Order of two Bloch levels at Γ in a hexagonal lattice with space group P312

A particle in the infinite continuum has H = −∇² + V, with

V = −0.8 C₁ − 0.4 C₂
C₁ = [sin x − sin y − sin(x − y)] cos z
C₂ = cos(2x − y + z) + cos(x − 2y − z) + cos(x + y − z)

The coordinates are the phases bᵢ·r of the cell's reciprocal basis, so ∇² = ∂x² + ∂x∂y + ∂y² + 1.5∂z², with energies in units of ħ²b₁²/2m. Reciprocal vectors G = (h, j, l) have integer entries, and |G|² = h² + hj + j² + 1.5l².

At Bloch vector k = (0, 0, 0), sector A is even under (x, y, z) → (−x + y, −x, z) and (−x + y, y, −z). Sector B is even under (−x + y, −x, z), and odd under (−x + y, y, −z). Bound their lowest levels, E_A and E_B, and Δ = E_B − E_A.

Bounds are rounded outwards (lower ones down, upper ones up). Percentages, and bounds on Δ for this V, come from the printed numbers.

Term by term V ≥ −(0.8×3 + 0.4×3) = −3.6, and subdividing the cell proves V ≥ v = −3.28.

Sector A has symmetrized waves of kinetic energy 0, 1, 1, …, of which 17 are needed.

function | kinetic energy t | mean square
f₁ = 1 | 0 | 1
f₂ = cos x + cos y + cos(x − y) | 1 | 3/2
f₃ = sin x − sin y − sin(x − y) | 1 | 3/2
f₄ = [sin x − sin y − sin(x − y)] cos z | 2.5 | 3/4
f₅ = cos(2x − y) + cos(x − 2y) + cos(x + y) | 3 | 3/2
f₆ = cos 2x + cos 2y + cos(2x − 2y) | 4 | 3/2
f₇ = sin 2x − sin 2y − sin(2x − 2y) | 4 | 3/2
f₈ = cos(2x − y + z) + cos(x − 2y − z) + cos(x + y − z) | 4.5 | 3/2
f₉ = cos 2z | 6 | 1/2
f₁₀ = sin(3x − 2y) − sin(3x − y) + sin(2x − 3y) − sin(2x + y) − sin(x − 3y) + sin(x + 2y) | 7 | 3
f₁₁ = [cos x + cos y + cos(x − y)] cos 2z | 7 | 3/4
f₁₂ = [sin x − sin y − sin(x − y)] cos 2z | 7 | 3/4
f₁₃ = cos(2x − y + 2z) + cos(x − 2y − 2z) + cos(x + y − 2z) | 9 | 3/2
f₁₄ = cos(2x − y − 2z) + cos(x − 2y + 2z) + cos(x + y + 2z) | 9 | 3/2
f₁₅ = [cos 2x + cos 2y + cos(2x − 2y)] cos 2z | 10 | 3/4
f₁₆ = [sin 2x − sin 2y − sin(2x − 2y)] cos 2z | 10 | 3/4
f₁₇ = sin(3x − 2y + 2z) − sin(3x − y + 2z) + sin(2x − 3y − 2z) − sin(2x + y − 2z) − sin(x − 3y − 2z) + sin(x + 2y − 2z) | 13 | 3

C₁f₁ = f₄
C₂f₁ = f₈
Vf₁ = −0.8 f₄ − 0.4 f₈
C₁f₄ = (3/4) f₁ − (1/2) f₂ + (1/2) f₅ − (1/4) f₆ + (3/4) f₉ − (1/2) f₁₁ + (1/4) f₁₃ + (1/4) f₁₄ − (1/4) f₁₅
C₂f₄ = (1/2) f₃ − (1/2) f₇ − (1/4) f₁₀ + (1/2) f₁₂ − (1/2) f₁₆ − (1/4) f₁₇
Vf₄ = −0.6 f₁ + 0.4 f₂ − 0.2 f₃ − 0.4 f₅ + 0.2 f₆ + 0.2 f₇ − 0.6 f₉ + 0.1 f₁₀ + 0.4 f₁₁ − 0.2 f₁₂ − 0.2 f₁₃ − 0.2 f₁₄ + 0.2 f₁₅ + 0.2 f₁₆ + 0.1 f₁₇

So f₁ has energy θ = 0, and squared couplings (after normalization) w₄ = 0.8²×(3/4) = 0.48 and w₈ = 0.4²×(3/2) = 0.24. Orthogonal to f₁ and f₄, H ≥ t + v ≥ 1 − 3.28 = −2.28. So E = −2.38 is a lower bound if the Schur complement of H − E on f₁ and f₄ is nonnegative. Each other function lowers that by at most the product of its couplings over t + v − E, which leaves [[a, b], [b, c]], with
a = 2.38 − 0.24/3.6 ≥ 2.313
c = 3.66 − 0.3/0.1 − 0.24/2.1 − 0.12/3.1 − 0.18/5.1 − 0.18/6.1 − 0.12/8.1 − 0.06/9.1 − 0.03/12.1 ≥ 0.418
b = −0.6
As a > 0 and ac ≥ b², E_A ≥ −2.38. From above, f₁ + u f₄ has energy (−1.2 u + 1.875 u²)/(1 + 0.75 u²), and u = 0.3 gives E_A ≤ −0.17.

Sector B starts at t = 1.5, 2.5, 2.5, …, of which nine are needed.

function | t | mean square
g₁ = sin z | 1.5 | 1/2
g₂ = sin(2x − y) − sin(x − 2y) − sin(x + y) | 3 | 3/2
g₃ = sin(2x − y − z) − sin(x − 2y + z) − sin(x + y + z) | 4.5 | 3/2
g₄ = [sin x − sin y − sin(x − y)] sin 2z | 7 | 3/4
g₅ = cos(3x − 2y + z) − cos(3x − y + z) − cos(2x − 3y − z) + cos(2x + y − z) + cos(x − 3y − z) − cos(x + 2y − z) | 8.5 | 3
g₆ = cos(3x − 2y − z) − cos(3x − y − z) − cos(2x − 3y + z) + cos(2x + y + z) + cos(x − 3y + z) − cos(x + 2y + z) | 8.5 | 3
g₇ = sin(2x − y + 2z) − sin(x − 2y − 2z) − sin(x + y − 2z) | 9 | 3/2
g₈ = [cos 3x + cos 3y + cos(3x − 3y)] sin z | 10.5 | 3/4
g₉ = sin(4x − 2y + z) − sin(2x − 4y − z) − sin(2x + 2y − z) | 13.5 | 3/2

C₁g₁ = (1/2) g₄
C₂g₁ = −(1/2) g₂ + (1/2) g₇
Vg₁ = 0.2 g₂ − 0.4 g₄ − 0.2 g₇
C₁g₂ = (1/4) g₅ + (1/4) g₆
C₂g₂ = −(3/2) g₁ − g₃ − g₈ + (1/2) g₉
Vg₂ = 0.6 g₁ + 0.4 g₃ − 0.2 g₅ − 0.2 g₆ + 0.4 g₈ − 0.2 g₉

Here θ = 1.5, and w₂ = 0.2²×3 = 0.12, w₄ = 0.4²×(3/2) = 0.24 and w₇ = 0.2²×3 = 0.12. Keeping g₁ and g₂, with E = −0.79 below 2.5 − 3.28:
a = 2.29 − 0.24/4.51 − 0.12/6.51 ≥ 2.218
c = 11.37 − 0.48/2.01 − 0.48/6.01 − 0.24/8.01 − 0.12/11.01 ≥ 11.01
b = 0.6
As a > 0 and ac ≥ b², E_B ≥ −0.79. From above, g₁ + u g₂ has energy (1.5 + 1.2 u + 9 u²)/(1 + 3 u²), and u = −0.13 gives E_B ≤ 1.43.

So far −0.62 ≤ Δ ≤ 3.81, which leaves the order open. Now let P project on a sector's n functions of least kinetic energy, listed above or not. Ritz's upper bound ignores the rest. Schur's lower bound keeps the couplings to them, but lowers V to −3.28 among them. Aronszajn's lowers W = V + 3.28 ≥ 0 to WP(PWP)⁻¹PW, and also bounds the second level, which Temple's inequality needs.

sector | n | Ritz (upper) | Schur | Aronszajn | Temple | (upper − best lower)/splitting | time
A | 1 | 0.00 | −2.29 | −2.29 | no bound | 137% | 4 ms
A | 3 | 0.00 | −1.98 | −1.81 | no bound | 108% | 5 ms
A | 7 | −0.21 | −0.46 | −0.42 | −1.35 | 13% | 4 ms
A | 18 | −0.298 | −0.313 | −0.312 | −0.466 | 0.84% | 6 ms
A | 40 | −0.30804 | −0.30849 | −0.30847 | −0.31870 | 0.026% | 9 ms
A | 91 | −0.3084006 | −0.3084040 | −0.3084040 | −0.3085499 | 0.00020% | 22 ms
B | 1 | 1.50 | −0.79 | −0.79 | no bound | 137% | 3 ms
B | 3 | 1.50 | −0.35 | −0.32 | no bound | 109% | 4 ms
B | 8 | 1.43 | 1.28 | 1.30 | 0.83 | 7.8% | 5 ms
B | 19 | 1.3635 | 1.3613 | 1.3614 | 1.3456 | 0.13% | 5 ms
B | 43 | 1.36211 | 1.36191 | 1.36192 | 1.35935 | 0.011% | 10 ms
B | 95 | 1.36195295 | 1.36195205 | 1.36195207 | 1.36192913 | 5.3×10⁻⁵% | 24 ms

Hence 1.67035267 ≤ Δ ≤ 1.67035695, and A is lower. Among all the levels at this k (uncertified), E_A is band 1 and E_B is band 8.

First-order perturbation theory gives Δ = 1.5. Second order gives 0 − 0.48/2.5 − 0.24/4.5 ≈ −0.24533 for A, which is provably too high, by about 3.8% of |Δ|. For B it gives 1.5 − 0.12/1.5 − 0.24/5.5 − 0.12/7.5 ≈ 1.36036, which is provably too low, by about 0.095% of |Δ|.

By Hellmann–Feynman, ⟨C⟩ is a level's slope in that term's amplitude. Every term has mean 0 in f₁ and g₁. The means in the converged states are uncertified, and the last column is proved.

term | mean in state A | in state B | Δ without the term
C₁ | 0.75 | 0.11 | [1.45, 1.46]
C₂ | 0.46 | 0.46 | [1.66, 1.67]